Zero-point isotope shift between ⁶Li³²S and ⁷Li³²S

The ²Π state of ⁶Li³²S, not rotating and with electron spin ignored, is modelled in cm⁻¹ on the whole line by

H = −4.7949 d²/dx² + V, V = 20150y² + 2000y⁴ − 400y⁵, y = 1 − e⁻ˣ < 1.

Here x = 1.2(r − 2.159) for a bond length r in Å, and the reduced mass 5.0627 u gives the kinetic coefficient K = 4.7949. V was fitted to CCSD(T)/def2-TZVPP energies from 1.81 to 2.76 Å (rms error 6 cm⁻¹ about its unrounded minimum) and made to keep a single well outside that range; the rounded numbers define H.

For ⁷Li³²S (reduced mass 5.7535 u) V is the same and K = 4.2192. With E(K) the lowest eigenvalue, bound Δ = E(4.7949) − E(4.2192), and the rms spread of r in ⁶Li³²S. All claims are about this model, not about experiment.

Bounds, including derived ones and any figure marked "at least", are rounded outwards (lower ones down, upper ones up). Percentages of Δ come from the printed bounds, and ⟨V⟩ is the printed upper bound less the kinetic energy.

Sturm's theorem gives V ≥ 20180y² − 0.12, a Morse curve, so at each K used below

E(K) ≥ √(20180K) − K/4 − 0.12.

This is 309.745 for ⁶Li³²S and 290.618 for ⁷Li³²S. The state exp(−px − be⁻ˣ) has kinetic energy Kp/2. For ⁶Li³²S, p = 64.5 and b = 65 give 154.635525 and ⟨V⟩ ≈ 155.354111, so E ≤ 309.989636, with energy variance 0.4581. For ⁷Li³²S, p = 68.8 and b = 69.3 give 145.140480 and ⟨V⟩ ≈ 145.693976, so E ≤ 290.834456, with energy variance 0.3915. From V ≥ 20200y² − 1, the next levels are at least 921.8 and 865.3. Temple's inequality subtracts 0.4581/611.81 and 0.3915/574.47, leaving the lower bounds 309.988887 and 290.833774.

Subtracting gives 18.91 ≤ Δ ≤ 19.38 with the Morse bound. But H is linear in K, so E(K) is concave, and the slope Δ/0.5757 lies between those of chords reaching a distance h further out on either side, to fictitious masses. Errors in E are then multiplied by 0.5757/h, while curvature costs more as h grows. With h = 0.6, the Morse formula gives E(5.3949) ≥ 328.484 and E(3.6192) ≥ 269.225, so

(328.484 − 309.989636)/0.6 ≤ Δ/0.5757 ≤ (290.834456 − 269.225)/0.6, or 17.7 ≤ Δ ≤ 20.8.

The table repeats this with three grades of bound on E, each also calculated at the fictitious masses. The last multiplies the trial state by a sextic in y (6 ms per mass), which gives [309.9894329, 309.9894331] and [290.8342496, 290.8342497] for the two real ones.

Δ from | Morse | Temple | Temple, 7 functions
subtraction | [18.91, 19.38] | [19.1544, 19.1559] | [19.1551832, 19.1551835]
h = 2 | [16.8, 23.0] | [16.9, 23.0] | [16.9, 23.0]
h = 0.6 | [17.7, 20.8] | [18.0, 20.6] | [18.0, 20.6]
h = 0.2 | [17.6, 20.7] | [18.3, 20.1] | [18.3, 20.1]
h = 0.04 | [14.9, 23.0] | [18.5, 19.9] | [18.5, 19.9]
h = 0.008 | [0, 36] | [18.4, 19.9] | [18.5, 19.9]

With the Morse bound, subtraction (2.5% of Δ) beats the best chords (16%, at h = 0.6). With Temple's, subtraction (0.0078% of Δ) beats the best chords (7.3%, at h = 0.04). With 7 functions, subtraction (1.6×10⁻⁶% of Δ) beats the best chords (7.3%, at h = 0.04). The table's best ends give 19.1551832 ≤ Δ ≤ 19.1551835 cm⁻¹. The harmonic rule √20150·(√4.7949 − √4.2192) = 19.2566 is too high by at least 0.10; less the Morse term 0.5757/4 it is 19.1127, too low by at least 0.042.

The slope dE/dK is ⟨−d²/dx²⟩. Chords to K = 4.7949 ± 0.005, with 11 functions, put it between 32.2282 and 32.2452, so Heisenberg's inequality gives Var x ≥ 1/(4·32.2452). In the other direction, the sum rule Σₙ(Eₙ − E₀)|x₀ₙ|² = 4.7949 gives Var x ≤ 4.7949/(E₁ − E₀). From V ≥ 20300y² − 3, E₂ ≥ 1526, and Lehmann's method with 10 functions proves E₁ − E₀ ≥ 613.474. Dividing by the scale 1.2 Å⁻¹, the rms spread of r in ⁶Li³²S lies in [7.337, 7.368] pm. A grid solution has 7.353 pm, with 0.78% of the sum rule beyond n = 1 (both uncertified). The harmonic value 7.3186 pm is too low by at least 0.018 pm.

Gaps and ratios use the printed bounds unless stated. Intermediate decimals and uncertified values are each rounded from full precision.